The saturation field of a Heisenberg magnet on the infinite Shastry–Sutherland lattice

Site i has spin sᵢ and spin vector Sᵢ (ħ = 1), for which its name also stands. Letters name the sites of a cell, subscripts give the cell's coordinates, and H is the sum of h over all translations. When −BΣᵢ Sᵢᶻ is added, the fully polarized state is a ground state exactly when B ≥ B*. Enclose B* for
  (a) h = a₀₀·b₀₀ + c₀₀·d₀₀ + a₀₀·c₀₀ + b₀₀·d₀₀ + a₁₀·b₀₀ + c₁₀·d₀₀ + a₀₁·c₀₀ + b₀₁·d₀₀ + 2a₀₀·d₀₀ + 2b₀₁·c₁₀, with all spins 1
  (b) h = a₀₀·b₀₀ + c₀₀·d₀₀ + a₀₀·c₀₀ + b₀₀·d₀₀ + a₁₀·b₀₀ + c₁₀·d₀₀ + a₀₁·c₀₀ + b₀₁·d₀₀ + a₀₀·d₀₀ + b₀₁·c₁₀, with all spins 2
  (c) h = a₀₀·b₀₀ + c₀₀·d₀₀ + a₀₀·c₀₀ + b₀₀·d₀₀ + a₁₀·b₀₀ + c₁₀·d₀₀ + a₀₁·c₀₀ + b₀₁·d₀₀ + 3a₀₀·d₀₀ + 3b₀₁·c₁₀, with all spins 1

Bounds are rounded outwards (lower ones down, upper ones up). Percentages come from the rounded numbers as printed.

(a) Put nᵢ = sᵢ − Sᵢᶻ ≥ 0 and let J be the couplings. Counted from the polarized state, the energy is Σ Jnᵢnⱼ + Σ (B − Σⱼ Jsⱼ)nᵢ plus the transverse exchange. With |A|² = A†A, that exchange is the cross part of W/2, where
  W = |a₀₀⁺ + b₀₀⁺ + d₀₀⁺|² + |a₀₀⁺ + c₀₀⁺ + d₀₀⁺|² + |c₁₀⁺ + b₀₁⁺ + a₁₁⁺|² + |d₀₀⁺ + c₁₀⁺ + b₀₁⁺|² + translates.
The rest of W is Σ κᵢSᵢ⁻Sᵢ⁺, and Sᵢ⁻Sᵢ⁺ = nᵢ(2sᵢ + 1 − nᵢ) ≤ 2sᵢnᵢ. Both W and Σ Jnᵢnⱼ are nonnegative and can be dropped. So no number of flips lowers the energy once B ≥ Σⱼ Jsⱼ + κᵢsᵢ at every site:
site | Σⱼ Jsⱼ | κᵢ | field
a | 6 | 1 + 1 + 1 = 3 | 9
b | 6 | 1 + 1 + 1 = 3 | 9
c | 6 | 1 + 1 + 1 = 3 | 9
d | 6 | 1 + 1 + 1 = 3 | 9
So B* ≤ 9.

One magnon, made by Σ uᵢSᵢ⁻, lowers the energy if B < Σ Jsᵢsⱼ(uᵢ − uⱼ)²/Σ sᵢuᵢ². With u = (0, 2, 3, −2), changing sign from cell to cell along y,
  B* ≥ [4·2² + 4·5² + 2·3² + 4²]/[2·2² + 3²] = 150/17 ≥ 8.8235.

Hence 8.8235 ≤ B* ≤ 9, a gap of 2.0% of the lower bound.

(b) Now
  W = (1/2)|a₀₀⁺ + 2b₀₀⁺ + d₀₀⁺|² + (1/2)|a₀₀⁺ + 2c₀₀⁺ + d₀₀⁺|² + (1/2)|c₁₀⁺ + b₀₁⁺ + 2a₁₁⁺|² + (1/2)|2d₀₀⁺ + c₁₀⁺ + b₀₁⁺|² + translates.
It is enough that B reach these fields:
site | Σⱼ Jsⱼ | κᵢ | field
a | 10 | 1/2 + 1/2 + 2 = 3 | 16
b | 10 | 2 + 1/2 + 1/2 = 3 | 16
c | 10 | 2 + 1/2 + 1/2 = 3 | 16
d | 10 | 1/2 + 1/2 + 2 = 3 | 16
So B* ≤ 16.

With u = (1, −1, −1, 1) in every cell,
  B* ≥ [32·2²]/[8·1²] = 16. The bounds meet, so B* = 16.

(c) Now
  W = (1/6)|3a₀₀⁺ + 2b₀₀⁺ + 3d₀₀⁺|² + (1/6)|3a₀₀⁺ + 2c₀₀⁺ + 3d₀₀⁺|² + (1/6)|3c₁₀⁺ + 3b₀₁⁺ + 2a₁₁⁺|² + (1/6)|2d₀₀⁺ + 3c₁₀⁺ + 3b₀₁⁺|² + translates.
It is enough that B reach these fields:
site | Σⱼ Jsⱼ | κᵢ | field
a | 7 | 3/2 + 3/2 + 2/3 = 11/3 | 32/3
b | 7 | 2/3 + 3/2 + 3/2 = 11/3 | 32/3
c | 7 | 2/3 + 3/2 + 3/2 = 11/3 | 32/3
d | 7 | 3/2 + 3/2 + 2/3 = 11/3 | 32/3
So B* ≤ 32/3.

With u = (5, −3, 0, −4), changing sign from cell to cell along y,
  B* ≥ [2·8² + 2·4² + 2·5² + 1² + 7² + 3·9² + 3·3²]/[5² + 3² + 4²] = 53/5 = 10.6.

Hence 10.6 ≤ B* ≤ 10.6667, a gap of 0.63% of the lower bound.